Raising a lower bound with cutting planes, one fixed square at a time: 6 electrons in 5 orbitals of ethenethiol with its C2–S bond stretched to 3.05 Å

Ethenethiol (C₂H₄S, SMILES C=CS, with its heavy atoms numbered from the left), with its C2–S bond stretched from 1.75 to 3.05 Å. Bond lengths in Å: C2–H6 1.08. We keep 6 electrons in 5 atom-centred combinations of RHF/6-31G* orbitals, and freeze the other 26. They are 1 = sp(C2→H6), 2 = s(H6), 3 = sp(C2→S), 4 = p(S→C2), 5 = pz(S).

Let a_p and b_p remove an up and a down electron from orbital p, and E_pq = a_p†a_q + b_p†b_q. Then H = Σ h_pq E_pq + ½ Σ (pq|rs) (E_pq E_rs − δ_qr E_ps) is defined by these rounded integrals, with h_pq = h_qp and (pq|rs) = (qp|rs) = (rs|pq). Any others are set to zero. That can drop small repulsion integrals. With that and the rounding, this H is only a model of the active space. Energies are in millihartree.
h11 = −2075, h22 = −1645, h33 = −1889, h44 = −1808, h55 = −1750, h12 = −445, h13 = −129, h14 = 6, h23 = 62, h24 = −10, h34 = −47
(11|11) = 836, (11|22) = 509, (11|33) = 589, (11|44) = 197, (11|55) = 165, (22|22) = 823, (22|33) = 355, (22|44) = 159, (22|55) = 141, (33|33) = 626, (33|44) = 231, (33|55) = 190, (44|44) = 456, (44|55) = 404, (55|55) = 462
(12|12) = 13, (13|13) = 63, (23|23) = 9, (34|34) = 5, (45|45) = 26
(11|12) = 7, (11|13) = −11, (11|14) = −3, (11|23) = −4, (11|24) = −2, (11|34) = −22, (22|12) = 17, (22|13) = −19, (22|14) = 2, (22|23) = −37, (22|24) = −7, (22|34) = −7, (33|12) = −11, (33|13) = 21, (33|14) = −2, (33|23) = 19, (33|34) = −11, (44|13) = 15, (44|14) = −2, (44|23) = 7, (55|13) = 12, (55|14) = −2, (55|23) = 5, (55|34) = −5
(12|13) = −2, (12|23) = −4, (13|14) = −6, (13|23) = 2, (13|34) = 3

E₀ is the lowest energy of this finite-basis H for 6 electrons with total spin 0. ⟨H⟩ is linear in the moments γ_pq = ⟨E_pq⟩ and Γ(pq|rs) = ⟨E_pq E_rs⟩ − δ_qr γ_ps, the spin-free one- and two-electron reduced density matrices (RDMs). As H is real, we can take the state to be real, with γ_pq = γ_qp and Γ(pq|rs) = Γ(rs|pq) = Γ(qp|sr). Minimizing ⟨H⟩ over all values of the moments that meet a chosen set of necessary conditions is a semidefinite program, and gives a lower bound (the variational 2-RDM method, or bootstrap).

Our operators are the excitations E_pq, the triplet excitations M_pq = √6 b_p†a_q, the singlet pairs S_pq = b_q a_p + b_p a_q, the triplet pairs T_pq = √6 a_q a_p, the hole pairs S† and T†, and c_p = √2 a_p and c†. The square roots only clear fractions. Averaging a state over all directions of its spin leaves γ and Γ unchanged, so we always do so, for trial states too. Then γ and Γ determine the averages of our operators' products, through ⟨a_p†a_q⟩ = γ_pq/2, ⟨a_p†b_r†b_s a_q⟩ = [2Γ(pq|rs) + Γ(ps|rq)]/6 and ⟨a_p†a_r†a_s a_q⟩ = [Γ(pq|rs) − Γ(ps|rq)]/6, and the same with a and b exchanged.

The N-representability conditions that we impose are:
- Sum rules, two for the number of electrons and one for the total spin: Σ γ_pp = 6, Σ_r Γ(pq|rr) = 5γ_pq and Σ_r Γ(pr|rq) = −γ_pq.
- The square O†O has ⟨O†O⟩ ≥ 0 for every real combination O of the operators in a chosen basis, so that their moment matrix ⟨A†B⟩ is positive semidefinite. It has a block for each type of operator, and the constant 1 counts as type E. Complete blocks give the P (S, T), Q (S†, T†) and G (E, M) conditions.

For a cubic operator O, the three-body terms cancel in the anticommutator {O†, O} = O†O + OO†, which we take as its square. So ⟨{O†, O}⟩ ≥ 0 is one more condition on the same moments (Erdahl). Cubic operators in the basis get blocks of their own, with entries ⟨{A†, B}⟩. The blocks Ec and Ma hold the products E_pq c_r (spin 1/2) and M_pq a_r (spin 3/2), and if complete they give the T2 condition. Sc and Ta hold S_pq c_r (spin 1/2) and T_pq a_r (spin 3/2), and give T1. Not all are independent, as S_pq c_r + S_qr c_p + S_rp c_q = 0.

This H is small enough to diagonalize, so we do that first. To make a trial state, we take the main kets of the exact lowest state, and optimize and round their amplitudes. This trial state, which we don't normalize, gives an upper bound. In its kets, pq creates the singlet pair a_p†b_q† + a_q†b_p†, and pp creates a_p†b_p†.
ψ = 500|12 34 55⟩ + 478|11 34 55⟩ + 355|11 44 55⟩ + 355|22 34 55⟩ + 315|12 44 55⟩ + 193|22 44 55⟩ + 175|12 33 55⟩ + 159|11 33 55⟩ + 137|22 33 55⟩ − 120|11 24 55⟩ + 82|14 22 55⟩ − 32|11 23 55⟩ − 24|33 44 55⟩ + 21|13 22 55⟩ + 16|13 24 55⟩ + 15|23 44 55⟩ − 9|24 33 55⟩ + 6|14 33 55⟩ − 5|11 33 44⟩ − 5|12 33 44⟩
Its energy is U ≈ −7519.915, and its correlation energy, counted from the determinant of its most occupied natural orbitals, is 68. The orbitals hold 1.15, 0.87, 0.86, 1.12 and 2.00 electrons. By the gap we mean U minus the lower bound, and by a gain or loss a rise or fall of the lower bound. We also use E₀ to judge our progress and decide when to stop.

We start with every linear and quadratic operator in the basis. The bound is then −7521.326.

Instead of enlarging the basis, we now add cutting planes: single conditions ⟨{O†, O}⟩ ≥ 0, in which O has up to 6 terms with fixed coefficients. The most violated cut on a few operators is the lowest eigenvector of their moment matrix at the minimizer. We also try 1 − θ times that matrix plus θ times the trial state's, which favours an O that nearly annihilates ψ. The eigenvectors are scaled and rounded to integers.

If the square averages to −v at the minimizer and to s in ψ, then moving the minimizer a fraction v/(v + s) of the way to ψ satisfies the cut. So its gain has the ceiling gap × v/(v + s). At each step we search the cubic operators for small sets that give a violated cut, and shortlist up to ten by cheap estimates that use ψ. We make their cuts for θ = 0, 0.5, 0.8 and 0.95, and discard any that the minimizer satisfies. We try the rest by solving again, and keep the best. Those that we show or work through are picked afterwards: the winner, and a random sample that favours cuts from the same set. Choices are made before rounding, and ties or very near ties are broken arbitrarily. Gains, losses and computed bounds follow from the rounded gaps, so a very small gain or loss shows as zero. Moments, matrix entries, weights and other diagnostics are each rounded from unrounded values, so they can disagree in the last digits, or show as zero when small. Numbers are computed in floating point unless they are called proved. Proved bounds are rounded outwards, and the windows between them come from the printed numbers, as do percentages. By the minimizer we mean the optimal moments, taken near their analytic centre if they aren't unique.

The dual solution is a certificate: it writes ⟨H⟩ as the bound plus nonnegative terms, such as weighted squares. A term's slack is its value in ψ, so the slacks add up to the gap and show where the bound, or ψ, falls short. In a tight certificate, an operator's square can therefore have a large weight only if the operator nearly annihilates ψ. A certificate's split into squares isn't unique, so squares that we quote in different places can come from different splits.

Step 1. The gap is 1.411. We try 23 cuts, and show 8.
Slack in each block or other part of the certificate, leaving out any that rounds to zero: E 0.71, M 0.36, S 0.09, S† 0.16, T† 0.09.
Terms with most slack, taking at most one from each block: the square of E11 + 0.93 E22 − 0.35 E13 − 1.91 + … with weight 203 has 0.34; the square of M11 + 0.45 M21 + 0.37 M22 − 0.27 M12 + … with weight 69 has 0.25; the square of S12† + 0.81 S11† + 0.45 S22† + 0.35 S55† + … with weight 60 has 0.10.
The minimizer has Γ(14|41) = −0.601 (−0.620 in ψ; coefficient 0 in ⟨H⟩). For A = M41a2, B = M12a3 and C = M31a4,
⟨{A†, A}⟩ = 3γ44 + Γ(11|22) − 2Γ(11|44) − Γ(12|21) − Γ(14|41) − 2Γ(22|44) − Γ(24|42) = 0.0035
⟨{A†, B}⟩ = 3Γ(13|14) = 0.079, ⟨{B†, B}⟩ = 3γ11 − 2Γ(11|22) − 2Γ(11|33) − Γ(12|21) − Γ(13|31) + Γ(22|33) − Γ(23|32) = 1.414
⟨{A†, C}⟩ = −3Γ(24|34) = 0.056, ⟨{B†, C}⟩ = 0, ⟨{C†, C}⟩ = 3γ33 − 2Γ(11|33) + Γ(11|44) − Γ(13|31) − Γ(14|41) − 2Γ(33|44) − Γ(34|43) = 0.803
In ψ, these entries are 0.0062; 0.0355, 1.407; 0.0548, 0, 0.79.
θ | O | ⟨{O†, O}⟩ | in ψ | ceiling | gain
0 | 15A − B − C | −1.0 | 0.88 | 0.75 | 0.104
0.5 | 24A − 2C − B | −2.5 | 1.2 | 0.95 | 0.152
0.8 | 26A − 2C − B | −2.9 | 1.2 | 1.00 | 0.163
0.95 | 29A − 2C − B | −3.5 | 1.4 | 1.01 | 0.165
0.95 | 40 M41a2 − 3 M31a4 − 2 M12a4 − 2 M22a3 − M12a3 | −9.1 | 0.75 | 1.30 | 0.273
0.8 | 17 S13c2 − 14 S23c1 − 12 S33c4 − 7 S44c1 − 5 S13c4 − 3 S24c3 | −8.7 | 0.79 | 1.29 | 0.323
0.5 | 12 S13c2 − 9 S23c1 − 8 S33c4 − 5 S44c1 − 4 S24c3 + 3 S33c2 | −4.4 | 0.75 | 1.21 | 0.327
0.5 | 23 S44c3 − 14 S24c1 + 9 S14c2 − 6 S33c2 + 5 S24c3 − 3 S22c3 | −7.1 | 1.8 | 1.13 | 0.123
We keep the square of 12 S13c2 − 9 S23c1 − 8 S33c4 − 5 S44c1 − 4 S24c3 + 3 S33c2. To see why S24c3 and S44c1 go together, note that S24c3|12 34 55⟩ = −0.5 S44c1|11 44 55⟩ and S24c3|13 24 55⟩ = S44c1|11 44 55⟩. In ψ, |12 34 55⟩, |13 24 55⟩ and |11 44 55⟩ have amplitudes 500, 16 and 355, so they cancel in S24c3 + 0.66 S44c1. Its square averages to 0.18 in ψ, against 0.78 for S24c3 alone.

Step 2. The gap is 1.084. We try 23 cuts, and show 8.
The minimizer has Γ(13|31) = −0.517 (−0.502 in ψ; coefficient 63 in ⟨H⟩, counting every term with this moment) and Γ(12|43) = 0.809 (0.801 in ψ; coefficient 0 in ⟨H⟩). For A = S44c1, B = S13c2, C = S23c1, D = S33c2, F = S33c1 and G = S34c2,
⟨{A†, A}⟩ = 8 − 4γ11 − 8γ44 + 4Γ(11|44) + 4Γ(44|44) = 1.0133
⟨{A†, B}⟩ = −2Γ(24|34) = 0.0347, ⟨{B†, B}⟩ = 4 − 2γ11 − 2γ22 − 2γ33 + Γ(11|22) + 2Γ(11|33) + 2Γ(13|31) + Γ(22|33) = 0.492
⟨{A†, C}⟩ = 4Γ(24|34) = −0.0693, ⟨{B†, C}⟩ = −2 + γ11 + γ22 + γ33 − Γ(11|33) + Γ(12|21) − Γ(13|31) − Γ(22|33) − Γ(23|32) = 0.5574, ⟨{C†, C}⟩ = 4 − 2γ11 − 2γ22 − 2γ33 + Γ(11|22) + Γ(11|33) + 2Γ(22|33) + 2Γ(23|32) = 0.6425
⟨{A†, D}⟩ = 0, ⟨{B†, D}⟩ = −4γ13 + 2Γ(13|22) + 4Γ(13|33) = −0.083, ⟨{C†, D}⟩ = 2γ13 + 2Γ(12|23) − 2Γ(13|33) = −0.114, ⟨{D†, D}⟩ = 8 − 4γ22 − 8γ33 + 4Γ(22|33) + 4Γ(33|33) = 1.064
⟨{A†, F}⟩ = 4Γ(34|34) = 0.7044, ⟨{B†, F}⟩ = 2γ23 + 2Γ(12|31) − 2Γ(23|33) = 0.0926, ⟨{C†, F}⟩ = −4γ23 + 2Γ(11|23) + 4Γ(23|33) = 0.0354, ⟨{D†, F}⟩ = −4γ12 + 4Γ(12|33) = −0.4777, ⟨{F†, F}⟩ = 8 − 4γ11 − 8γ33 + 4Γ(11|33) + 4Γ(33|33) = 0.711
⟨{A†, G}⟩ = 2Γ(12|43) = 1.6174, ⟨{B†, G}⟩ = −2γ14 + 2Γ(13|34) + Γ(14|22) + 2Γ(14|33) = 0.060, ⟨{C†, G}⟩ = γ14 + Γ(12|24) − Γ(13|34) − Γ(14|33) = −0.1154, ⟨{D†, G}⟩ = −4γ34 + 2Γ(22|34) + 4Γ(33|34) = −0.7095, ⟨{F†, G}⟩ = 2Γ(12|34) = 1.404, ⟨{G†, G}⟩ = 4 − 2γ22 − 2γ33 − 2γ44 + Γ(22|33) + Γ(22|44) + 2Γ(33|44) + 2Γ(34|43) = 3.080
In ψ, these entries are 1.0043; 0.0366, 0.521; −0.0731, 0.556, 0.609; 0, −0.0827, −0.113, 1.0555; 0.7050, 0.093, 0.036, −0.4771, 0.7271; 1.6018, 0.0536, −0.112, −0.700, 1.4132, 3.076.
θ | O | ⟨{O†, O}⟩ | in ψ | ceiling | gain
0 | 18A + 12B − 11C − 10D − 9F − 8G | −8.1 | 1.3 | 0.93 | 0.104
0.5 | 19A + 12B − 11C − 11F − 10D − 8G | −8.9 | 1.4 | 0.94 | 0.102
0.8 | 22A + 13B − 13F − 12C − 12D − 9G | −12 | 1.3 | 0.98 | 0.103
0.95 | 17A − 11F − 9D − 6G + 2B − 2C | −4.0 | 0.45 | 0.97 | 0.055
0.95 | 37 M11a2 − 32 M41a2 − 11 M21a3 − 6 M12a3 + 3 M32a3 | −11 | 1.5 | 0.95 | 0.076
0.5 | 33 M41a2 − 19 M11a2 + 6 M31a4 − 5 M32a3 + 3 M21a3 + 2 M41a4 | −8.1 | 2.3 | 0.84 | 0.128
0.95 | 20 S24c1 − 17 S14c2 + 14 S44c2 − 8 S33c2 − 2 S13c4 + S12c3 | −4.7 | 0.51 | 0.98 | 0.041
0.5 | 17 S44c1 − 11 S33c1 − 9 S33c2 − 6 S34c2 | −3.3 | 0.50 | 0.94 | 0.040
We keep the square of 33 M41a2 − 19 M11a2 + 6 M31a4 − 5 M32a3 + 3 M21a3 + 2 M41a4.

Step 3. The gap is 0.956. We try 23 cuts, and show 7.
Slack by part: E 0.34, M 0.18, S 0.04, S† 0.13, T† 0.09, cuts 0.18.
Terms with most slack: the square of E22 + 0.44 E11 + 0.26 E12 − 1.54 + … with weight 239 has 0.15; the square of M34 + 0.95 M22 + 0.86 M12 + 0.74 M11 + … with weight 11 has 0.14.
The minimizer has Γ(13|31) = −0.512 (−0.502 in ψ; coefficient 63 in ⟨H⟩). For A = S13c2, B = S23c1, C = S44c1, D = S34c2, F = S33c2 and G = S22c3,
⟨{A†, A}⟩ = 4 − 2γ11 − 2γ22 − 2γ33 + Γ(11|22) + 2Γ(11|33) + 2Γ(13|31) + Γ(22|33) = 0.4987
⟨{A†, B}⟩ = −2 + γ11 + γ22 + γ33 − Γ(11|33) + Γ(12|21) − Γ(13|31) − Γ(22|33) − Γ(23|32) = 0.55704, ⟨{B†, B}⟩ = 4 − 2γ11 − 2γ22 − 2γ33 + Γ(11|22) + Γ(11|33) + 2Γ(22|33) + 2Γ(23|32) = 0.6329
⟨{A†, C}⟩ = −2Γ(24|34) = 0.0353, ⟨{B†, C}⟩ = 4Γ(24|34) = −0.0706, ⟨{C†, C}⟩ = 8 − 4γ11 − 8γ44 + 4Γ(11|44) + 4Γ(44|44) = 1.015
⟨{A†, D}⟩ = −2γ14 + 2Γ(13|34) + Γ(14|22) + 2Γ(14|33) = 0.0578, ⟨{B†, D}⟩ = γ14 + Γ(12|24) − Γ(13|34) − Γ(14|33) = −0.1154, ⟨{C†, D}⟩ = 2Γ(12|43) = 1.6121, ⟨{D†, D}⟩ = 4 − 2γ22 − 2γ33 − 2γ44 + Γ(22|33) + Γ(22|44) + 2Γ(33|44) + 2Γ(34|43) = 3.078
⟨{A†, F}⟩ = −4γ13 + 2Γ(13|22) + 4Γ(13|33) = −0.0877, ⟨{B†, F}⟩ = 2γ13 + 2Γ(12|23) − 2Γ(13|33) = −0.1129, ⟨{C†, F}⟩ = 0, ⟨{D†, F}⟩ = −4γ34 + 2Γ(22|34) + 4Γ(33|34) = −0.710, ⟨{F†, F}⟩ = 8 − 4γ22 − 8γ33 + 4Γ(22|33) + 4Γ(33|33) = 1.067
⟨{A†, G}⟩ = 2γ12 − 2Γ(12|22) − 2Γ(12|33) − 2Γ(13|32) = 0.265, ⟨{B†, G}⟩ = 2γ12 − 2Γ(12|22) + 2Γ(13|32) = 0.274, ⟨{C†, G}⟩ = 0, ⟨{D†, G}⟩ = 2γ24 − 2Γ(22|24) − 2Γ(23|34) − 2Γ(24|33) = −0.032, ⟨{F†, G}⟩ = 4γ23 − 4Γ(22|23) − 4Γ(23|33) = −0.21, ⟨{G†, G}⟩ = 8 − 8γ22 − 4γ33 + 4Γ(22|22) + 4Γ(22|33) = 1.83
In ψ, these entries are 0.52103; 0.55619, 0.60945; 0.03656, −0.0731, 1.0043; 0.05356, −0.1118, 1.6018, 3.0757; −0.0827, −0.1130, 0, −0.700, 1.0555; 0.2666, 0.274, 0, −0.020, −0.208, 1.82.
θ | O | ⟨{O†, O}⟩ | in ψ | ceiling | gain
0 | 21A − 19B + 11C − 8D − 6F − G | −4.0 | 2.0 | 0.64 | 0.052
0.5 | 26A − 24B + 10C − 8D − 6F − G | −5.8 | 1.4 | 0.77 | 0.079
0.8 | 34A − 32B + 9C − 8D − 6F − G | −7.7 | 1.3 | 0.82 | 0.080
0.95 | 40A − 38B − 8D + 8C − 6F − G | −8.3 | 2.0 | 0.77 | 0.058
0.5 | 32 M11a2 − 24 M21a4 − 23 M12a4 − 5 M11a4 | −4.5 | 2.3 | 0.63 | 0.021
0.8 | 15 M42a3 + 11 M32a4 − 7 M31a4 + 5 M31a2 − 5 M41a4 | −1.4 | 0.44 | 0.73 | 0.026
0.5 | 40 S13c2 − 34 S23c1 − 4 S44c1 + 2 S11c4 − S12c4 | −3.9 | 2.9 | 0.55 | 0.020
We keep the square of 34 S13c2 − 32 S23c1 + 9 S44c1 − 8 S34c2 − 6 S33c2 − S22c3. Note that (S13c2)†|12 34 55⟩ = (S23c1)†|12 34 55⟩ and (S13c2)†|13 24 55⟩ = −2 (S23c1)†|12 34 55⟩. In ψ, |12 34 55⟩ and |13 24 55⟩ have amplitudes 500 and 16, so they cancel in the adjoint of S13c2 − 0.94 S23c1. Its square averages to 0.014 in ψ, against 0.52 for S13c2 alone.

Step 4. The gap is 0.876. We try 27 cuts, and show 7.
The minimizer has Γ(23|32) = −0.351 (−0.359 in ψ; coefficient 9 in ⟨H⟩) and Γ(12|43) = 0.806 (0.801 in ψ; coefficient 0 in ⟨H⟩). For A = M42a3, B = M32a4, C = M31a3, D = M32a3, F = M21a4 and G = M12a3,
⟨{A†, A}⟩ = 3γ44 + Γ(22|33) − 2Γ(22|44) − Γ(23|32) − Γ(24|42) − 2Γ(33|44) − Γ(34|43) = 0.76075
⟨{A†, B}⟩ = −3Γ(34|34) = −0.52919, ⟨{B†, B}⟩ = 3γ33 − 2Γ(22|33) + Γ(22|44) − Γ(23|32) − Γ(24|42) − 2Γ(33|44) − Γ(34|43) = 0.53543
⟨{A†, C}⟩ = −2Γ(12|43) − Γ(13|42) = −1.2206, ⟨{B†, C}⟩ = Γ(12|34) − Γ(14|32) = 1.06263, ⟨{C†, C}⟩ = 3γ33 − Γ(11|33) − 2Γ(13|31) − 3Γ(33|33) = 2.361
⟨{A†, D}⟩ = 3γ34 − 2Γ(22|34) − Γ(23|42) − 3Γ(33|34) = 0.52193, ⟨{B†, D}⟩ = Γ(22|34) − Γ(23|42) − 3Γ(33|34) = 0.1667, ⟨{C†, D}⟩ = −Γ(12|33) − 2Γ(13|32) = −0.004, ⟨{D†, D}⟩ = 3γ33 − Γ(22|33) − 2Γ(23|32) − 3Γ(33|33) = 2.2372
⟨{A†, F}⟩ = 0, ⟨{B†, F}⟩ = −3Γ(12|32) = 0.119, ⟨{C†, F}⟩ = −2Γ(23|34) − Γ(24|33) = 0.051, ⟨{D†, F}⟩ = 0, ⟨{F†, F}⟩ = 3γ22 − 2Γ(11|22) + Γ(11|44) − Γ(12|21) − Γ(14|41) − 2Γ(22|44) − Γ(24|42) = 1.374
⟨{A†, G}⟩ = 3γ14 − Γ(12|24) − Γ(13|34) − 2Γ(14|22) − 2Γ(14|33) = 0.0861, ⟨{B†, G}⟩ = −3Γ(13|43) = −0.090, ⟨{C†, G}⟩ = −3Γ(12|13) = −0.161, ⟨{D†, G}⟩ = 3γ13 − Γ(12|23) − 2Γ(13|22) − 3Γ(13|33) = 0.143, ⟨{F†, G}⟩ = 0, ⟨{G†, G}⟩ = 3γ11 − 2Γ(11|22) − 2Γ(11|33) − Γ(12|21) − Γ(13|31) + Γ(22|33) − Γ(23|32) = 1.41
In ψ, these entries are 0.7531; −0.5288, 0.5452; −1.2086, 1.0711, 2.343; 0.5169, 0.1697, −0.0035, 2.254; 0, 0.122, 0.056, 0, 1.37; 0.087, −0.090, −0.155, 0.139, 0, 1.41.
θ | O | ⟨{O†, O}⟩ | in ψ | ceiling | gain
0 | 29A + 16B + 8C − 8D − 2F + G | −3.7 | 1.7 | 0.60 | 0.042
0.5 | 33A + 18B + 9C − 9D − 2F + G | −4.9 | 1.9 | 0.63 | 0.046
0.8 | 36A + 19B + 10C − 10D − 2F + G | −5.7 | 2.4 | 0.62 | 0.045
0.95 | 40A + 21B + 11C − 11D − 2F + G | −6.8 | 3.0 | 0.61 | 0.043
0.5 | 25 M21a2 + 20 M31a2 − 4 M11a3 − 4 M12a3 − 3 M41a4 − 2 M42a4 | −3.0 | 1.3 | 0.61 | 0.055
0.5 | 37 M13a4 − 26 M31a4 − 19 M41a3 − 10 M12a4 − 7 M41a4 − 4 M42a4 | −7.7 | 0.82 | 0.79 | 0.020
0 | 34 S44c3 − 14 S33c2 + 13 S44c2 + 7 S24c3 − 3 S11c3 + 3 S11c4 | −5.7 | 2.6 | 0.60 | 0.027
We keep the square of 25 M21a2 + 20 M31a2 − 4 M11a3 − 4 M12a3 − 3 M41a4 − 2 M42a4.

Step 5. The gap is 0.821. We try 22 cuts, and show 9.
The minimizer has Γ(13|14) = 0.016 (0.012 in ψ; coefficient −12 in ⟨H⟩). For A = M41a2, B = M12a3, C = M21a3, D = M31a4, F = M41a3 and G = M12a4,
⟨{A†, A}⟩ = 3γ44 + Γ(11|22) − 2Γ(11|44) − Γ(12|21) − Γ(14|41) − 2Γ(22|44) − Γ(24|42) = 0.0047
⟨{A†, B}⟩ = 3Γ(13|14) = 0.0490, ⟨{B†, B}⟩ = 3γ11 − 2Γ(11|22) − 2Γ(11|33) − Γ(12|21) − Γ(13|31) + Γ(22|33) − Γ(23|32) = 1.414
⟨{A†, C}⟩ = −3Γ(23|24) = −0.0311, ⟨{B†, C}⟩ = −3Γ(12|12) = −1.174, ⟨{C†, C}⟩ = 3γ22 − 2Γ(11|22) + Γ(11|33) − Γ(12|21) − Γ(13|31) − 2Γ(22|33) − Γ(23|32) = 1.151
⟨{A†, D}⟩ = −3Γ(24|34) = 0.0528, ⟨{B†, D}⟩ = 0, ⟨{C†, D}⟩ = −3Γ(23|43) = 0.089, ⟨{D†, D}⟩ = 3γ33 − 2Γ(11|33) + Γ(11|44) − Γ(13|31) − Γ(14|41) − 2Γ(33|44) − Γ(34|43) = 0.797
⟨{A†, F}⟩ = Γ(11|23) − Γ(12|31) − 2Γ(23|44) − Γ(24|43) = −0.0276, ⟨{B†, F}⟩ = −3Γ(12|14) = −0.066, ⟨{C†, F}⟩ = 3γ24 − 2Γ(11|24) − Γ(12|41) − Γ(23|34) − 2Γ(24|33) = −0.047, ⟨{D†, F}⟩ = −3Γ(34|34) = −0.528, ⟨{F†, F}⟩ = 3γ44 + Γ(11|33) − 2Γ(11|44) − Γ(13|31) − Γ(14|41) − 2Γ(33|44) − Γ(34|43) = 0.519
⟨{A†, G}⟩ = 3Γ(14|14) = −0.0166, ⟨{B†, G}⟩ = −2Γ(11|34) − Γ(13|41) + Γ(22|34) − Γ(23|42) = −0.369, ⟨{C†, G}⟩ = 0, ⟨{D†, G}⟩ = −3Γ(12|13) = −0.162, ⟨{F†, G}⟩ = 0, ⟨{G†, G}⟩ = 3γ11 − 2Γ(11|22) − 2Γ(11|44) − Γ(12|21) − Γ(14|41) + Γ(22|44) − Γ(24|42) = 1.14
In ψ, these entries are 0.0062; 0.03555, 1.4066; −0.0230, −1.1764, 1.1603; 0.05484, 0, 0.092, 0.792; −0.0309, −0.071, −0.0463, −0.5288, 0.530; −0.0131, −0.362, 0, −0.155, 0, 1.145.
θ | O | ⟨{O†, O}⟩ | in ψ | ceiling | gain
0 | 25A − 6B − 5C − 4D − 4F − 2G | −2.3 | 0.61 | 0.65 | 0.044
0.5 | 38A − 8B − 7C − 6D − 6F − 3G | −5.5 | 0.66 | 0.73 | 0.054
0.8 | 40A − 7B − 6C − 6D − 5F − 3G | −5.3 | 0.54 | 0.75 | 0.057
0.95 | 40A − 7B − 6C − 6D − 5F − 2G | −5.2 | 0.70 | 0.72 | 0.053
0.8 | 19 M41a3 + 18 M31a4 + 17 M11a2 − 16 M13a4 − 6 M21a4 − 5 M31a3 | −4.6 | 1.2 | 0.65 | 0.047
0.5 | 27 M41a2 − 13 M23a4 + 7 M21a2 − 5 M32a4 − 3 M12a3 − 2 M41a4 | −3.4 | 1.0 | 0.63 | 0.085
0 | 22 M41a2 − 11 M23a4 − 5 M12a3 − 4 M21a3 − 2 M32a4 | −1.9 | 0.41 | 0.68 | 0.057
0.5 | 23 M31a4 − 15 M13a4 + 15 M41a3 − 6 M21a4 + 6 M41a4 + 5 M42a4 | −4.6 | 0.47 | 0.74 | 0.049
0 | 20 S13c2 − 14 S22c3 + 13 S11c3 − 11 S23c1 + 2 S12c4 + S24c3 | −4.3 | 0.85 | 0.69 | 0.012
We keep the square of 27 M41a2 − 13 M23a4 + 7 M21a2 − 5 M32a4 − 3 M12a3 − 2 M41a4.

Step 6. The gap is 0.736. We try 19 cuts, and show 8.
The minimizer has Γ(44|44) = 0.3277 (0.3311 in ψ) and Γ(12|34) = 0.700 (0.707 in ψ; coefficient 0 in ⟨H⟩). For A = S44c1, B = S33c1, C = S33c2, D = S24c3, F = S33c4 and G = S23c4,
⟨{A†, A}⟩ = 8 − 4γ11 − 8γ44 + 4Γ(11|44) + 4Γ(44|44) = 1.0058
⟨{A†, B}⟩ = 4Γ(34|34) = 0.7049, ⟨{B†, B}⟩ = 8 − 4γ11 − 8γ33 + 4Γ(11|33) + 4Γ(33|33) = 0.7121
⟨{A†, C}⟩ = 0, ⟨{B†, C}⟩ = −4γ12 + 4Γ(12|33) = −0.4684, ⟨{C†, C}⟩ = 8 − 4γ22 − 8γ33 + 4Γ(22|33) + 4Γ(33|33) = 1.057
⟨{A†, D}⟩ = 2Γ(13|42) = −0.7860, ⟨{B†, D}⟩ = −2Γ(12|34) − 2Γ(14|32) = −0.6754, ⟨{C†, D}⟩ = 2γ34 − 2Γ(22|34) − 2Γ(23|42) − 2Γ(33|34) = 0.3332, ⟨{D†, D}⟩ = 4 − 2γ22 − 2γ33 − 2γ44 + Γ(22|33) + 2Γ(22|44) + 2Γ(24|42) + Γ(33|44) = 0.773
⟨{A†, F}⟩ = −4Γ(13|43) = −0.1214, ⟨{B†, F}⟩ = −4γ14 + 4Γ(14|33) = −0.1966, ⟨{C†, F}⟩ = −4γ24 + 4Γ(24|33) = 0.2474, ⟨{D†, F}⟩ = 2γ23 − 2Γ(23|33) − 2Γ(23|44) − 2Γ(24|43) = 0.179, ⟨{F†, F}⟩ = 8 − 8γ33 − 4γ44 + 4Γ(33|33) + 4Γ(33|44) = 0.080
⟨{A†, G}⟩ = −2Γ(12|43) − 2Γ(13|42) = −0.8222, ⟨{B†, G}⟩ = 2Γ(14|32) = −0.7249, ⟨{C†, G}⟩ = 2γ34 + 2Γ(23|42) − 2Γ(33|34) = 0.3681, ⟨{D†, G}⟩ = −2 + γ22 + γ33 + γ44 − Γ(22|33) − Γ(22|44) − Γ(23|32) − Γ(24|42) + Γ(34|43) = 0.737, ⟨{F†, G}⟩ = −4γ23 + 4Γ(23|33) + 2Γ(23|44) = 0.1846, ⟨{G†, G}⟩ = 4 − 2γ22 − 2γ33 − 2γ44 + 2Γ(22|33) + Γ(22|44) + 2Γ(23|32) + Γ(33|44) = 0.836
In ψ, these entries are 1.00434; 0.70501, 0.7271; 0, −0.47706, 1.0555; −0.78623, −0.68425, 0.33377, 0.7773; −0.12024, −0.19855, 0.2499, 0.1761, 0.0799; −0.81553, −0.72896, 0.3663, 0.73554, 0.1808, 0.8273.
θ | O | ⟨{O†, O}⟩ | in ψ | ceiling | gain
0 | 16A − 11B − 7C + 6D − 6F + 5G | −2.1 | 0.58 | 0.58 | 0.017
0.5 | 11A − 7B − 5C + 4G + 4D − 3F | −1.0 | 0.22 | 0.60 | 0.018
0.8 | 14A − 9B − 7C + 5G + 5D − 2F | −1.5 | 0.29 | 0.62 | 0.017
0.95 | 20A − 13B − 10C + 7G + 7D − 2F | −3.0 | 0.55 | 0.62 | 0.018
0.5 | 37 M42a3 + 21 M32a4 − 10 M32a3 − 10 M41a4 − 3 M21a4 − 2 M11a3 | −5.3 | 3.2 | 0.46 | 0.035
0.5 | 40 M41a2 − 12 M12a3 − 10 M21a3 + 3 M21a4 − 3 M22a4 + 2 M41a4 | −4.8 | 1.1 | 0.60 | 0.012
0 | 22 S44c1 − 12 S33c1 − 6 S34c1 − 6 S34c2 + 3 S22c3 − 2 S11c3 | −2.4 | 1.2 | 0.49 | 0.019
0 | 6 S44c1 − 4 S33c1 − 3 S33c2 + 2 S23c4 + 2 S24c3 | −0.23 | 0.070 | 0.56 | 0.015
We keep the square of 37 M42a3 + 21 M32a4 − 10 M32a3 − 10 M41a4 − 3 M21a4 − 2 M11a3. Note that (M42a3)†|11 44 55⟩ = (M41a4)†|12 34 55⟩. These kets have amplitudes 355 and 500 in ψ, so they cancel in the adjoint of M42a3 − 0.71 M41a4. Its square averages to 0.21 in ψ, against 0.75 for M42a3 alone.

Step 7. The gap is 0.701. We try 16 cuts, and show 7.
Slack by part: E 0.28, M 0.05, S 0.02, S† 0.07, T† 0.05, cuts 0.23.
Terms with most slack: the square of E22 + 0.47 E12 − 0.44 E33 − 0.75 + … with weight 227 has 0.14; the square of M41a2 − 0.48 M23a4 + 0.26 M21a2 − 0.19 M32a4 + … with weight 44 has 0.06; the square of S13c2 − 0.75 S23c1 − 0.67 S33c4 − 0.42 S44c1 + … with weight 10 has 0.05.
The minimizer has Γ(24|44) = −0.0645 (−0.0671 in ψ; coefficient 0 in ⟨H⟩). For A = M43a4, B = M23a4, C = M41a4, D = M42a3, F = M31a4 and G = M22a4,
⟨{A†, A}⟩ = 3γ44 − Γ(33|44) − 2Γ(34|43) − 3Γ(44|44) = 0.05925
⟨{A†, B}⟩ = 3γ24 − Γ(23|34) − 2Γ(24|33) − 3Γ(24|44) = 0.00033, ⟨{B†, B}⟩ = 3γ22 − 2Γ(22|33) − 2Γ(22|44) − Γ(23|32) − Γ(24|42) + Γ(33|44) − Γ(34|43) = 0.0218
⟨{A†, C}⟩ = −Γ(13|44) − 2Γ(14|43) = −0.2389, ⟨{B†, C}⟩ = −2Γ(13|24) − Γ(14|23) = −0.0402, ⟨{C†, C}⟩ = 3γ44 − Γ(11|44) − 2Γ(14|41) − 3Γ(44|44) = 2.2908
⟨{A†, D}⟩ = Γ(23|34) − Γ(24|33) + 3Γ(24|44) = −0.18574, ⟨{B†, D}⟩ = 3Γ(24|24) = −0.0127, ⟨{C†, D}⟩ = Γ(12|43) − Γ(13|42) = 1.1910, ⟨{D†, D}⟩ = 3γ44 + Γ(22|33) − 2Γ(22|44) − Γ(23|32) − Γ(24|42) − 2Γ(33|44) − Γ(34|43) = 0.7508
⟨{A†, F}⟩ = −3Γ(13|43) = −0.0928, ⟨{B†, F}⟩ = −3Γ(13|23) = 0.0186, ⟨{C†, F}⟩ = 3γ34 − 2Γ(11|34) − Γ(13|41) − 3Γ(34|44) = −0.5191, ⟨{D†, F}⟩ = 0, ⟨{F†, F}⟩ = 3γ33 − 2Γ(11|33) + Γ(11|44) − Γ(13|31) − Γ(14|41) − 2Γ(33|44) − Γ(34|43) = 0.7899
⟨{A†, G}⟩ = −Γ(22|34) − 2Γ(23|42) = −0.0172, ⟨{B†, G}⟩ = −3Γ(22|23) + Γ(23|44) − Γ(24|43) = 0.1108, ⟨{C†, G}⟩ = −2Γ(12|24) − Γ(14|22) = 0.1684, ⟨{D†, G}⟩ = −3Γ(24|34) = 0.051, ⟨{F†, G}⟩ = −2Γ(12|23) − Γ(13|22) = 0.1563, ⟨{G†, G}⟩ = 3γ22 − 3Γ(22|22) − Γ(22|44) − 2Γ(24|42) = 1.737
In ψ, these entries are 0.05955; 0.00033, 0.0214; −0.2395, −0.0313, 2.2929; −0.18776, −0.0090, 1.1940, 0.7531; −0.0902, 0.0167, −0.5169, 0, 0.7916; −0.0163, 0.1131, 0.170, 0.055, 0.154, 1.728.
θ | O | ⟨{O†, O}⟩ | in ψ | ceiling | gain
0 | 30A + 19B + 13C − 13D + 12F − 3G | −2.9 | 2.4 | 0.38 | 0.011
0.5 | 40A + 24B + 16C + 15F − 14D − 4G | −4.1 | 4.5 | 0.33 | 0.008
0.8 | 35A + 20B + 12F + 12C − 10D − 3G | −3.1 | 2.5 | 0.39 | 0.011
0.95 | 25A + 13B + 8F + 8C − 6D − 2G | −1.4 | 1.2 | 0.38 | 0.010
0.95 | 40 M41a2 − 6 M12a3 − 6 M31a4 − 5 M21a3 − 5 M41a3 + 2 M21a4 | −2.2 | 1.3 | 0.44 | 0.009
0 | 18 S33c2 + 13 S11c2 − 13 S44c2 + 10 S14c3 + 9 S44c1 + 5 S22c3 | −2.7 | 1.0 | 0.51 | 0.021
0.5 | 40 S22c1 + 6 S23c1 − 5 S11c3 + 4 S11c4 − 4 S22c4 − 3 S24c3 | −1.7 | 2.0 | 0.32 | 0.013
We keep the square of 18 S33c2 + 13 S11c2 − 13 S44c2 + 10 S14c3 + 9 S44c1 + 5 S22c3. Note that (S14c3)†|12 34 55⟩ = −0.5 (S33c2)†|11 44 55⟩ and (S14c3)†|13 24 55⟩ = −0.5 (S33c2)†|11 44 55⟩. In ψ, |12 34 55⟩, |13 24 55⟩ and |11 44 55⟩ have amplitudes 500, 16 and 355, so they cancel in the adjoint of S14c3 + 0.73 S33c2. Its square averages to 0.21 in ψ, against 0.83 for S14c3 alone.

Step 8. The gap is 0.680. We try 15 cuts, and show 4.
The minimizer has Γ(12|34) = 0.703 (0.707 in ψ; coefficient 0 in ⟨H⟩). For A = S22c3, B = S11c3, C = S13c2, D = S24c1, F = S33c4 and G = S11c4,
⟨{A†, A}⟩ = 8 − 8γ22 − 4γ33 + 4Γ(22|22) + 4Γ(22|33) = 1.8237
⟨{A†, B}⟩ = 4Γ(12|12) = 1.56551, ⟨{B†, B}⟩ = 8 − 8γ11 − 4γ33 + 4Γ(11|11) + 4Γ(11|33) = 1.52107
⟨{A†, C}⟩ = 2γ12 − 2Γ(12|22) − 2Γ(12|33) − 2Γ(13|32) = 0.26584, ⟨{B†, C}⟩ = 2γ12 − 2Γ(11|12) + 2Γ(13|32) = −0.0496, ⟨{C†, C}⟩ = 4 − 2γ11 − 2γ22 − 2γ33 + Γ(11|22) + 2Γ(11|33) + 2Γ(13|31) + Γ(22|33) = 0.5116
⟨{A†, D}⟩ = 2Γ(13|42) = −0.7799, ⟨{B†, D}⟩ = −2Γ(12|34) − 2Γ(14|32) = −0.6774, ⟨{C†, D}⟩ = γ34 − Γ(11|34) − Γ(13|41) − Γ(22|34) − Γ(23|42) = −0.0092, ⟨{D†, D}⟩ = 4 − 2γ11 − 2γ22 − 2γ44 + Γ(11|22) + Γ(11|44) + 2Γ(22|44) + 2Γ(24|42) = 0.568
⟨{A†, F}⟩ = −4Γ(23|24) = −0.0335, ⟨{B†, F}⟩ = −4Γ(13|14) = −0.0568, ⟨{C†, F}⟩ = 2Γ(13|24) = 0.025, ⟨{D†, F}⟩ = −2Γ(13|23) = 0.013, ⟨{F†, F}⟩ = 8 − 8γ33 − 4γ44 + 4Γ(33|33) + 4Γ(33|44) = 0.08
⟨{A†, G}⟩ = 0, ⟨{B†, G}⟩ = −4γ34 + 4Γ(11|34) = 0.4922, ⟨{C†, G}⟩ = 2Γ(13|42) = −0.780, ⟨{D†, G}⟩ = 2γ12 − 2Γ(11|12) − 2Γ(12|44) − 2Γ(14|42) = −0.247, ⟨{F†, G}⟩ = 4Γ(13|13) = −0.029, ⟨{G†, G}⟩ = 8 − 8γ11 − 4γ44 + 4Γ(11|11) + 4Γ(11|44) = 1.875
In ψ, these entries are 1.8242; 1.56847, 1.5270; 0.2666, −0.0474, 0.5210; −0.7862, −0.6843, −0.0099, 0.577; −0.0306, −0.0474, 0.018, 0.011, 0.08; 0, 0.483, −0.786, −0.247, −0.023, 1.88.
θ | O | ⟨{O†, O}⟩ | in ψ | ceiling | gain
0 | 22A − 21B − 10C + 6D − 3F + 2G | −2.6 | 1.0 | 0.49 | 0.007
0.5 | 22A − 21B − 10C + 6D + 2G − 2F | −2.5 | 0.92 | 0.50 | 0.008
0.5 | 40 M31a4 + 24 M41a3 + 11 M41a4 − 10 M32a3 + 6 M12a4 + 5 M11a4 | −3.8 | 2.1 | 0.44 | 0.021
0.5 | 24 M31a2 + 6 M32a4 + 2 M32a3 + M11a4 | −0.47 | 0.52 | 0.32 | 0.008
We keep the square of 40 M31a4 + 24 M41a3 + 11 M41a4 − 10 M32a3 + 6 M12a4 + 5 M11a4. Note that M31a4|11 44 55⟩ = M32a3|12 34 55⟩. These kets have amplitudes 355 and 500 in ψ, so they cancel in M31a4 − 0.71 M32a3. Its square averages to 0.23 in ψ, against 0.79 for M31a4 alone.

Step 9. The gap is 0.659. We try 19 cuts, and show 7.
The minimizer has Γ(22|33) = 0.7677 (0.7645 in ψ) and Γ(23|32) = −0.354 (−0.359 in ψ; coefficient 9 in ⟨H⟩). For A = M31a2, B = M32a4, C = M11a2, D = M32a3 and F = M11a4,
⟨{A†, A}⟩ = 3γ33 + Γ(11|22) − 2Γ(11|33) − Γ(12|21) − Γ(13|31) − 2Γ(22|33) − Γ(23|32) = 0.05858
⟨{A†, B}⟩ = Γ(12|24) + Γ(13|34) − Γ(14|22) + 2Γ(14|33) = −0.1468, ⟨{B†, B}⟩ = 3γ33 − 2Γ(22|33) + Γ(22|44) − Γ(23|32) − Γ(24|42) − 2Γ(33|44) − Γ(34|43) = 0.5394
⟨{A†, C}⟩ = 3γ13 − 3Γ(11|13) − Γ(12|23) − 2Γ(13|22) = 0.00653, ⟨{B†, C}⟩ = Γ(11|34) + 2Γ(13|41) = −0.0032, ⟨{C†, C}⟩ = 3γ11 − 3Γ(11|11) − Γ(11|22) − 2Γ(12|21) = 0.021
⟨{A†, D}⟩ = Γ(12|23) − Γ(13|22) + 3Γ(13|33) = −0.23385, ⟨{B†, D}⟩ = Γ(22|34) − Γ(23|42) − 3Γ(33|34) = 0.1633, ⟨{C†, D}⟩ = Γ(11|33) + 2Γ(13|31) = −0.0535, ⟨{D†, D}⟩ = 3γ33 − Γ(22|33) − 2Γ(23|32) − 3Γ(33|33) = 2.247
⟨{A†, F}⟩ = −2Γ(13|24) − Γ(14|23) = −0.0421, ⟨{B†, F}⟩ = −Γ(11|23) − 2Γ(12|31) = −0.111, ⟨{C†, F}⟩ = −Γ(11|24) − 2Γ(12|41) = −0.101, ⟨{D†, F}⟩ = 0, ⟨{F†, F}⟩ = 3γ11 − 3Γ(11|11) − Γ(11|44) − 2Γ(14|41) = 1.63
In ψ, these entries are 0.05973; −0.1489, 0.5452; 0.00486, −0.0014, 0.021; −0.2346, 0.1697, −0.0412, 2.254; −0.0313, −0.1108, −0.1023, 0, 1.64.
θ | O | ⟨{O†, O}⟩ | in ψ | ceiling | gain
0 | 34A + 9B + 7C + 3D + 2F | −1.6 | 0.56 | 0.49 | 0.015
0.5 | 20A + 5B + 4C + 2D + F | −0.47 | 0.24 | 0.44 | 0.011
0.95 | 40 M31a2 + 21 M11a2 + 11 M32a4 − 10 M21a4 − 9 M12a4 + 3 M32a3 | −5.4 | 0.62 | 0.59 | 0.010
0.5 | 36 M41a2 − 12 M12a3 − 10 M21a3 + 3 M11a4 + 3 M21a4 + 2 M41a4 | −5.6 | 1.1 | 0.55 | 0.018
0.8 | 33 M31a2 − 7 M12a4 − 6 M21a4 − 4 M41a4 + 3 M32a3 + 2 M21a3 | −2.4 | 2.9 | 0.30 | 0.010
0.5 | 29 S22c1 − 15 S11c3 + 12 S22c3 − 5 S33c4 + 3 S24c1 + 2 S11c4 | −2.7 | 1.1 | 0.47 | 0.021
0 | 17 S13c2 − 12 S22c3 + 11 S11c3 − 9 S23c1 − 3 S14c2 | −2.8 | 0.81 | 0.51 | 0.008
We keep the square of 29 S22c1 − 15 S11c3 + 12 S22c3 − 5 S33c4 + 3 S24c1 + 2 S11c4.

Step 10. The gap is 0.638. We try 20 cuts, and show 7.
The minimizer has Γ(14|41) = −0.615 (−0.620 in ψ; coefficient 0 in ⟨H⟩) and Γ(13|14) = 0.0141 (0.0118 in ψ; coefficient −12 in ⟨H⟩). For A = M41a2, B = M12a3, C = M21a3, D = M21a4, F = M11a4 and G = M41a4,
⟨{A†, A}⟩ = 3γ44 + Γ(11|22) − 2Γ(11|44) − Γ(12|21) − Γ(14|41) − 2Γ(22|44) − Γ(24|42) = 0.00613
⟨{A†, B}⟩ = 3Γ(13|14) = 0.0423, ⟨{B†, B}⟩ = 3γ11 − 2Γ(11|22) − 2Γ(11|33) − Γ(12|21) − Γ(13|31) + Γ(22|33) − Γ(23|32) = 1.405
⟨{A†, C}⟩ = −3Γ(23|24) = −0.0235, ⟨{B†, C}⟩ = −3Γ(12|12) = −1.1744, ⟨{C†, C}⟩ = 3γ22 − 2Γ(11|22) + Γ(11|33) − Γ(12|21) − Γ(13|31) − 2Γ(22|33) − Γ(23|32) = 1.156
⟨{A†, D}⟩ = −3Γ(24|24) = 0.0125, ⟨{B†, D}⟩ = 0, ⟨{C†, D}⟩ = Γ(11|34) − Γ(13|41) − 2Γ(22|34) − Γ(23|42) = 0.354, ⟨{D†, D}⟩ = 3γ22 − 2Γ(11|22) + Γ(11|44) − Γ(12|21) − Γ(14|41) − 2Γ(22|44) − Γ(24|42) = 1.37
⟨{A†, F}⟩ = −3Γ(14|24) = 0.0129, ⟨{B†, F}⟩ = Γ(12|43) − Γ(13|42) = 1.192, ⟨{C†, F}⟩ = −2Γ(12|34) − Γ(14|32) = −1.043, ⟨{D†, F}⟩ = 3γ12 − 3Γ(11|12) − 2Γ(12|44) − Γ(14|42) = −0.402, ⟨{F†, F}⟩ = 3γ11 − 3Γ(11|11) − Γ(11|44) − 2Γ(14|41) = 1.63
⟨{A†, G}⟩ = Γ(11|24) − Γ(12|41) − 3Γ(24|44) = −0.0569, ⟨{B†, G}⟩ = 0, ⟨{C†, G}⟩ = −Γ(23|44) − 2Γ(24|43) = 0.267, ⟨{D†, G}⟩ = 3γ24 − 2Γ(11|24) − Γ(12|41) − 3Γ(24|44) = 0.08, ⟨{F†, G}⟩ = 3γ14 − 3Γ(11|14) − 3Γ(14|44) = −0.09, ⟨{G†, G}⟩ = 3γ44 − Γ(11|44) − 2Γ(14|41) − 3Γ(44|44) = 2.28
In ψ, these entries are 0.00620; 0.03555, 1.4066; −0.0230, −1.1764, 1.1603; 0.0090, 0, 0.3472, 1.368; 0.0124, 1.194, −1.049, −0.404, 1.64; −0.0557, 0, 0.2665, 0.085, −0.087, 2.29.
θ | O | ⟨{O†, O}⟩ | in ψ | ceiling | gain
0 | 31A − 11B − 10C + 3D + 2F + 2G | −3.5 | 1.1 | 0.49 | 0.010
0.5 | 37A − 12B − 10C + 3F + 3D + 2G | −4.9 | 1.1 | 0.52 | 0.012
0.8 | 40A − 12B − 10C + 3F + 3D + 2G | −5.3 | 1.1 | 0.53 | 0.012
0.95 | 40A − 11B − 9C + 3D + 2F + 2G | −3.7 | 2.1 | 0.41 | 0.007
0 | 23 M31a2 − 11 M41a2 − 6 M42a3 + 4 M32a3 − 3 M12a4 − 2 M21a4 | −1.6 | 0.80 | 0.43 | 0.017
0.95 | 40 S11c4 − 39 S22c4 + 33 S11c2 − 9 S12c4 + 8 S33c1 + 6 S34c1 | −9.2 | 2.6 | 0.50 | 0.017
0.8 | 28 S22c1 + 9 S13c2 − 9 S22c3 + 5 S11c3 − 3 S14c2 − S24c3 | −2.0 | 1.0 | 0.43 | 0.031
We keep the square of 28 S22c1 + 9 S13c2 − 9 S22c3 + 5 S11c3 − 3 S14c2 − S24c3.

Step 11. The gap is 0.607. We try 11 cuts, and show 5.
The minimizer has Γ(23|32) = −0.352 (−0.359 in ψ; coefficient 9 in ⟨H⟩). For A = M31a2, B = M42a3, C = M32a3, D = M11a4 and F = M21a4,
⟨{A†, A}⟩ = 3γ33 + Γ(11|22) − 2Γ(11|33) − Γ(12|21) − Γ(13|31) − 2Γ(22|33) − Γ(23|32) = 0.05721
⟨{A†, B}⟩ = 3Γ(13|43) = 0.0911, ⟨{B†, B}⟩ = 3γ44 + Γ(22|33) − 2Γ(22|44) − Γ(23|32) − Γ(24|42) − 2Γ(33|44) − Γ(34|43) = 0.756
⟨{A†, C}⟩ = Γ(12|23) − Γ(13|22) + 3Γ(13|33) = −0.2307, ⟨{B†, C}⟩ = 3γ34 − 2Γ(22|34) − Γ(23|42) − 3Γ(33|34) = 0.523, ⟨{C†, C}⟩ = 3γ33 − Γ(22|33) − 2Γ(23|32) − 3Γ(33|33) = 2.244
⟨{A†, D}⟩ = −2Γ(13|24) − Γ(14|23) = −0.043, ⟨{B†, D}⟩ = 0, ⟨{C†, D}⟩ = 0, ⟨{D†, D}⟩ = 3γ11 − 3Γ(11|11) − Γ(11|44) − 2Γ(14|41) = 1.63
⟨{A†, F}⟩ = −3Γ(23|24) = −0.026, ⟨{B†, F}⟩ = 0, ⟨{C†, F}⟩ = 0, ⟨{D†, F}⟩ = 3γ12 − 3Γ(11|12) − 2Γ(12|44) − Γ(14|42) = −0.40, ⟨{F†, F}⟩ = 3γ22 − 2Γ(11|22) + Γ(11|44) − Γ(12|21) − Γ(14|41) − 2Γ(22|44) − Γ(24|42) = 1.37
In ψ, these entries are 0.05973; 0.0902, 0.753; −0.2346, 0.517, 2.254; −0.031, 0, 0, 1.64; −0.023, 0, 0, −0.40, 1.37.
θ | O | ⟨{O†, O}⟩ | in ψ | ceiling | gain
0 | 32A − 7B + 5C + D + F | −1.7 | 1.5 | 0.32 | 0.015
0.8 | 38A − 9B + 6C + D + F | −2.4 | 2.0 | 0.33 | 0.014
0 | 32 M31a2 − 7 M42a3 + 5 M32a3 + 2 M11a4 − M12a3 + M21a4 | −2.4 | 1.2 | 0.40 | 0.028
0.8 | 40 M43a4 + 10 M31a4 + 7 M41a4 + 3 M12a4 + 2 M22a3 − M22a4 | −2.5 | 2.4 | 0.31 | 0.011
0 | 18 S24c1 − 17 S14c2 + 14 S22c1 − 9 S24c3 + 6 S33c2 + 4 S23c1 | −2.7 | 0.91 | 0.45 | 0.026
We keep the square of 32 M31a2 − 7 M42a3 + 5 M32a3 + 2 M11a4 − M12a3 + M21a4.

Steps 12 to 21, showing only what we keep:
step | gap | θ | O | ⟨{O†, O}⟩ | in ψ | ceiling | gain
12 | 0.579 | 0.5 | 23 M31a2 − 11 M42a3 − 10 M31a4 − 9 M41a3 + 6 M32a3 + 2 M21a4 | −1.6 | 0.34 | 0.48 | 0.008
13 | 0.571 | 0 | 39 M41a2 − 22 M43a4 − 14 M31a2 − 6 M32a3 − 2 M22a3 + M21a3 | −3.8 | 2.2 | 0.36 | 0.044
14 | 0.527 | 0.95 | 40 M41a2 − 26 M43a4 − 6 M31a4 − 6 M42a3 + 3 M21a4 − 3 M22a3 | −2.7 | 0.61 | 0.43 | 0.014
15 | 0.513 | 0 | 20 S13c2 − 13 S22c3 + 12 S11c3 − 11 S23c1 − 3 S14c2 | −2.5 | 1.1 | 0.36 | 0.006
16 | 0.507 | 0.5 | 30 S11c2 + 23 S33c2 − 16 S44c2 + 8 S11c3 + 6 S34c2 − 4 S34c1 | −6.7 | 0.18 | 0.49 | 0.021
17 | 0.486 | 0.5 | 25 M41a2 − 13 M43a4 − 12 M13a4 − 8 M12a3 − 7 M21a3 + 3 M41a3 | −1.8 | 0.12 | 0.46 | 0.011
18 | 0.475 | 0 | 38 M11a2 − 19 M21a3 − 14 M12a3 − 8 M31a4 + 7 M32a3 + 3 M21a4 | −2.0 | 1.1 | 0.31 | 0.007
19 | 0.468 | 0.5 | 33 S13c2 − 32 S23c1 − 10 S13c4 − 8 S33c2 + 7 S11c2 − 7 S44c1 | −5.3 | 2.9 | 0.30 | 0.022
20 | 0.446 | 0.8 | 35 S11c2 − 34 S22c4 + 33 S11c4 − 33 S33c4 − 18 S13c4 + 12 S24c1 | −6.1 | 4.5 | 0.257 | 0.004
21 | 0.442 | 0.8 | 36 S22c1 + 24 S13c2 − 18 S23c1 − 4 S11c3 − 3 S33c1 − 3 S33c2 | −3.1 | 0.87 | 0.35 | 0.013

With 21 cuts, the bound is −7520.344 and the gap is 0.429. We stop here to keep the program small. These are the cuts' weights in the final certificate, and what each is now worth:
step | gain when added | weight now | loss if removed now
1 | 0.327 | 0 | 0.000
2 | 0.128 | 0 | 0.000
3 | 0.080 | 0.010 | 0.044
4 | 0.055 | 0.0062 | 0.001
5 | 0.085 | 0.0078 | 0.001
6 | 0.035 | 0 | 0.000
7 | 0.021 | 0 | 0.000
8 | 0.021 | 0.011 | 0.039
9 | 0.021 | 0.0051 | 0.002
10 | 0.031 | 0.018 | 0.006
11 | 0.028 | 0 | 0.000
12 | 0.008 | 0.026 | 0.041
13 | 0.044 | 0.013 | 0.020
14 | 0.014 | 0.015 | 0.027
15 | 0.006 | 0.012 | 0.029
16 | 0.021 | 0.011 | 0.054
17 | 0.011 | 0.020 | 0.030
18 | 0.007 | 0.0054 | 0.006
19 | 0.022 | 0.0051 | 0.017
20 | 0.004 | 0.0026 | 0.013
21 | 0.013 | 0.0081 | 0.013
Putting the cuts' terms into the basis instead (41 more operators), so that the solver can choose the coefficients, leaves a gap of 0.086.

For comparison, we can always take the most violated cut that we find, with θ = 0. To offset the factors √6, we divide the violations in blocks Ma and Ta by 1.5 before comparing them. That gives these cuts and gaps: 10 S13c2 − 8 S23c1 − 6 S33c4 − 5 S44c1 − 3 S13c4 − 3 S24c3 → 1.122; 16 S44c1 + 10 S13c2 − 9 S23c1 − 9 S33c1 − 9 S33c2 − 7 S34c2 → 1.005; 29 S33c4 − 13 S24c3 + 13 S33c2 − 10 S34c1 + 5 S11c3 − 3 S11c4 → 0.967; 13 S13c2 − 12 S23c1 − 10 S33c4 − 7 S22c1 − 4 S34c2 + 4 S44c1 → 0.907; 12 S33c2 + 8 S11c2 − 8 S44c2 + 5 S14c3 + 3 S22c3 + 3 S34c2 → 0.856; 23 S13c2 − 15 S23c1 + 12 S11c3 − 11 S22c3 + 7 S33c4 + 2 S13c4 → 0.837; 8 S33c2 − 7 S11c2 + 5 S13c4 − 5 S24c3 − 4 S44c2 + 3 S23c1 → 0.801; 13 S13c2 + 12 S22c1 − 11 S23c1 + 8 S11c2 − 6 S33c4 − 3 S33c1 → 0.701; 31 S44c3 + 12 S11c4 − 11 S22c4 + 5 S23c1 − 5 S24c3 − 3 S22c3 → 0.690; 22 M31a2 + 15 M11a2 − 7 M12a4 − 7 M21a4 + 6 M32a4 + 2 M32a3 → 0.655. After as many cuts, the search above had 0.607.

Completing every cubic block would leave a gap of 0.027.

The sum-of-squares certificate for the conditions that we chose, rounded to rational numbers and verified in exact arithmetic, proves E₀ ≥ −7520.344.

With the trial state, we have proved −7520.344 ≤ E₀ ≤ −7519.914, a window of 0.430, or 0.63% of ψ's correlation energy. Our earlier diagonalization gave E₀ ≈ −7519.942, so the lower bound is off by 0.402 and the upper by 0.028.